A ground-state bootstrap for the three-spin Ising chain in a transverse field

Each site n ∈ ℤ has a spin ½, with Pauli matrices Xₙ, Yₙ, Zₙ, and

H = Σₙ [−XₙXₙ₊₁Xₙ₊₂ − Zₙ].

Without a trial state, bound ⟨Zₙ⟩ and the energy per site, e, in every translation-invariant ground state.

Bounds are rounded outwards (lower ones down, upper ones up). Widths and percentages come from the printed bounds.

A ground state is stationary and no local operator A can lower its energy, so ⟨[H, A]⟩ = 0 and ⟨A†[H, A]⟩ ≥ 0. Here

[H, Xₙ] = 2i(−Yₙ),
[H, Yₙ] = 2i(Xₙ − Xₙ₋₂Xₙ₋₁Zₙ − Xₙ₋₁ZₙXₙ₊₁ − ZₙXₙ₊₁Xₙ₊₂),
[H, Zₙ] = 2i(Xₙ₋₂Xₙ₋₁Yₙ + Xₙ₋₁YₙXₙ₊₁ + YₙXₙ₊₁Xₙ₊₂).

A semidefinite program over locally translation-invariant density matrices on four spins gives only ⟨Zₙ⟩ ≥ −1. Each line adds one equation, or the real part of one inequality, rescaled and with its strings translated to the origin. It was picked for its gain and brevity, from up to 12 violated ones tried at that step. Its value at the previous optimum and the program's new bound follow. Any last steps that gained almost nothing are left out.
- A = 3X₁X₂ + iY₁X₂: ⟨20Z₁ − 6Z₁Z₂ + 3X₁X₂X₃⟩ ≥ 6 (was −26.00), and now ⟨Zₙ⟩ ≥ −0.032.
- A = 3X₁ + iY₁: ⟨10Z₁ + 3X₁X₂X₃⟩ ≥ 6 (was 1.10), and now ⟨Zₙ⟩ ≥ 0.337.
- A = X₁Y₂X₃: ⟨Z₁ − X₁X₂X₃ + X₁Y₂Y₃ + Y₁Y₂X₃ + X₁Z₂X₄ + X₁Z₃X₄⟩ = 0 (was −0.44), and now ⟨Zₙ⟩ ≥ 0.346.

Starting afresh from ⟨Zₙ⟩ ≤ 1:
- A = X₁Y₂X₃: ⟨Z₁ − X₁X₂X₃ + X₁Y₂Y₃ + Y₁Y₂X₃ + X₁Z₂X₄ + X₁Z₃X₄⟩ = 0 (was 1.00), and now ⟨Zₙ⟩ ≤ 0.941.

Starting afresh from e ≤ 1.267:
- A = 2X₁X₂ + iX₁Y₂ + iY₁X₂: ⟨8Z₁ − 4Z₁Z₂ + 3X₁X₂X₃ − X₁Y₂Y₃ − Y₁Y₂X₃⟩ ≥ 4 (was −10.13), and now e ≤ 0.014.
- A = 2X₁ + iY₁ + X₁Z₂: ⟨2Z₁ + 2Z₁Z₂ + 3X₁X₂X₃ + X₁Y₂Y₃ + Y₁Y₂X₃⟩ ≥ 2 (was −2.19), and now e ≤ −0.666.
- A = 2X₂ + iY₂ + iZ₁Y₂: ⟨2Z₁ + 2Z₁Z₂ + 5X₁X₂X₃ + 2Z₁X₂X₃X₄⟩ ≥ 4 (was 2.00), and now e ≤ −0.743.

The state may be averaged over complex conjugation and over the Pauli strings that commute with H, which settles many equations. With the remaining ones that fit the window (for single strings A within it), and the inequalities of all A on k adjacent spins, the bounds are as follows. Widths are those of e, relative to the estimate |e| ≈ 1.19837 from the trial state below.

spins | k | equations | ⟨Zₙ⟩ | e | width / |e| | time
3 | 1 | 0 | 0.316 to 1 | −1.415 to −0.942 | 39% | 0.04 s
4 | 2 | 1 | 0.374 to 0.941 | −1.267 to −0.983 | 24% | 0.06 s
5 | 3 | 5 | 0.412 to 0.873 | −1.248 to −1.064 | 15% | 0.3 s
6 | 4 | 32 | 0.464 to 0.839 | −1.248 to −1.137 | 9.3% | 5 s

A matrix-product state of bond dimension 32 has ⟨Zₙ⟩ = 0.5870 and proves e ≤ −1.19837. On six spins:

conditions | ⟨Zₙ⟩
equations only | −0.846 to 0.846
equations, k = 1 | 0.354 to 0.846
equations, k = 2 | 0.386 to 0.846
equations, k = 3 | 0.439 to 0.845
equations, k = 4 | 0.464 to 0.839
e ≤ −1.19837 only | 0.325 to 0.874
equations, k = 4, e ≤ −1.19837 | 0.464 to 0.767

The interval from commutators, of width 0.375, is 1.5 times narrower than the one from the trial energy, of width 0.549. On six spins positivity alone gives e ≥ −1.248, and commutators add nothing to these digits. Without a trial state, the best bounds are 0.464 ≤ ⟨Zₙ⟩ ≤ 0.839 and −1.248 ≤ e ≤ −1.137. They come from the first table's row for six spins. The programs' certificates are not printed.